Effective mass along ∇z from the ground state's density, in an orthorhombic lattice with space group Pccm

In the infinite continuum, H = −∇² + (∇²√ρ)/√ρ has ground state √ρ, where

ρ = 1 + 0.4 C₁ + 0.25 C₂ + 0.8 C₃
C₁ = cos y
C₂ = cos x
C₃ = sin x sin y cos z

The coordinates are the phases of the reciprocal basis vectors, in which ∇² = ∂x² + 0.75∂y² + 1.25∂z². For small k along ∇z the lowest band is φ|k|². Bound φ = m/m*, which is also a mean-field condensate's superfluid fraction at this density.

Bounds are rounded outwards (lower ones down, upper ones up). Percentages come from the printed numbers.

For periodic u, the state √ρ exp(iκ(z + u)) has energy κ²J, where J = ⟨ρ|∇(z + u)|²⟩ is a mean over the cell. The best u is exact to order κ², so φ = min J/1.25. Subdividing the cell proves 0.06 ≤ ρ ≤ 1.94, so φ ≥ 0.06. By Cauchy–Schwarz, any conserved current also gives a lower bound. A uniform one gives φ ≥ 1/⟨1/ρ⟩ ≥ 0.73, and straight streamlines (Leggett) the mean of each line's harmonic mean, φ ≥ 0.89. At fixed z, ρ averages to 1, so no u(z) improves on φ ≤ 1.

Any u has a residual r = ∇·ρ∇(z + u), and correcting it would lower J by exactly ⟨r (−∇·ρ∇)⁻¹ r⟩. Replacing ρ there by its extremes puts the minimum between J − R/0.06 and J − R/1.94, where R = ⟨r (−∇²)⁻¹ r⟩. These seven waves are needed, with −∇²f = tf:

wave | t | mean square
f₁ = sin x sin y sin z | 3 | 1/8
f₂ = sin 2z | 5 | 1/2
f₃ = sin x sin 2y sin z | 5.25 | 1/8
f₄ = sin 2x sin y sin z | 6 | 1/8
f₅ = cos 2y sin 2z | 8 | 1/4
f₆ = cos 2x sin 2z | 9 | 1/4
f₇ = cos 2x cos 2y sin 2z | 12 | 1/8

∇z·∇C₁ = 0, ∇z·∇C₂ = 0 and ∇z·∇C₃ = −1.25 f₁. So u = 0 has r = −f₁ and R = 1²×(1/8)/3 ≈ 0.04167, giving 0.444 ≤ φ ≤ 0.983, which gains nothing from below. Next vary u in f₁.

−∇·(C₁∇f₁) = (15/8) f₃
−∇·(C₂∇f₁) = 2 f₄
−∇·(C₃∇f₁) = (5/16) f₂ − (1/2) f₅ − (9/16) f₆ + (3/4) f₇

With coefficient c₁, J = 1.25 + 0.25 c₁ + 0.375 c₁². Near its minimum, u = −0.33 f₁ has J ≈ 1.2083 and
r = −0.01 f₁ + 0.0825 f₂ + 0.2475 f₃ + 0.165 f₄ − 0.132 f₅ − 0.1485 f₆ + 0.198 f₇.
Then R ≈ 0.00428 (its largest parts being 34% from f₃, 16% from f₂ and 14% from f₆), so 0.909 ≤ φ ≤ 0.965. The best u has the symmetry of ∇z·∇ρ, and all such waves up to a cutoff give:

symmetrized waves in u | J/1.25 ≤ | φ ≥ | φ ≤ | width/(1 − φ) | time
1 with t ≤ 3 | 0.967 | 0.908 | 0.965 | 149% | 1 ms
3 with t ≤ 5.25 | 0.965 | 0.928 | 0.964 | 94% | 1 ms
7 with t ≤ 6.75 | 0.965 | 0.937 | 0.964 | 70% | 11 ms
17 with t ≤ 12 | 0.9625 | 0.9555 | 0.9623 | 18% | 6 ms
38 with t ≤ 20.75 | 0.9620 | 0.9602 | 0.9619 | 4.4% | 2 ms
84 with t ≤ 32.25 | 0.96176 | 0.96138 | 0.96174 | 0.94% | 10 ms
185 with t ≤ 53.25 | 0.961708 | 0.961644 | 0.961706 | 0.16% | 12 ms
409 with t ≤ 88 | 0.9616996 | 0.9616908 | 0.9616993 | 0.022% | 38 ms

So 1.0398260 ≤ m*/m ≤ 1.0398353. Second order in ρ − 1 gives 1 − 0.04167/1.25, which is provably too high, by about 13% of 1 − φ. Along ∇x, φ lies in [0.9333, 0.9334], so that direction is heavier. Along ∇y, φ lies in [0.8866, 0.8867], so that direction is heavier.

Changing the modulation gives:

ρ | second order | certified φ
1 + 0.2 C₁ + 0.125 C₂ + 0.4 C₃ | 0.9917 | [0.9914, 0.9915]
1 + 0.25 C₂ + 0.8 C₃ | 0.9667 | [0.9637, 0.9638]
1 + 0.4 C₁ + 0.8 C₃ | 0.9667 | [0.9626, 0.9627]
1 + 0.4 C₁ + 0.25 C₂ | 1 | 1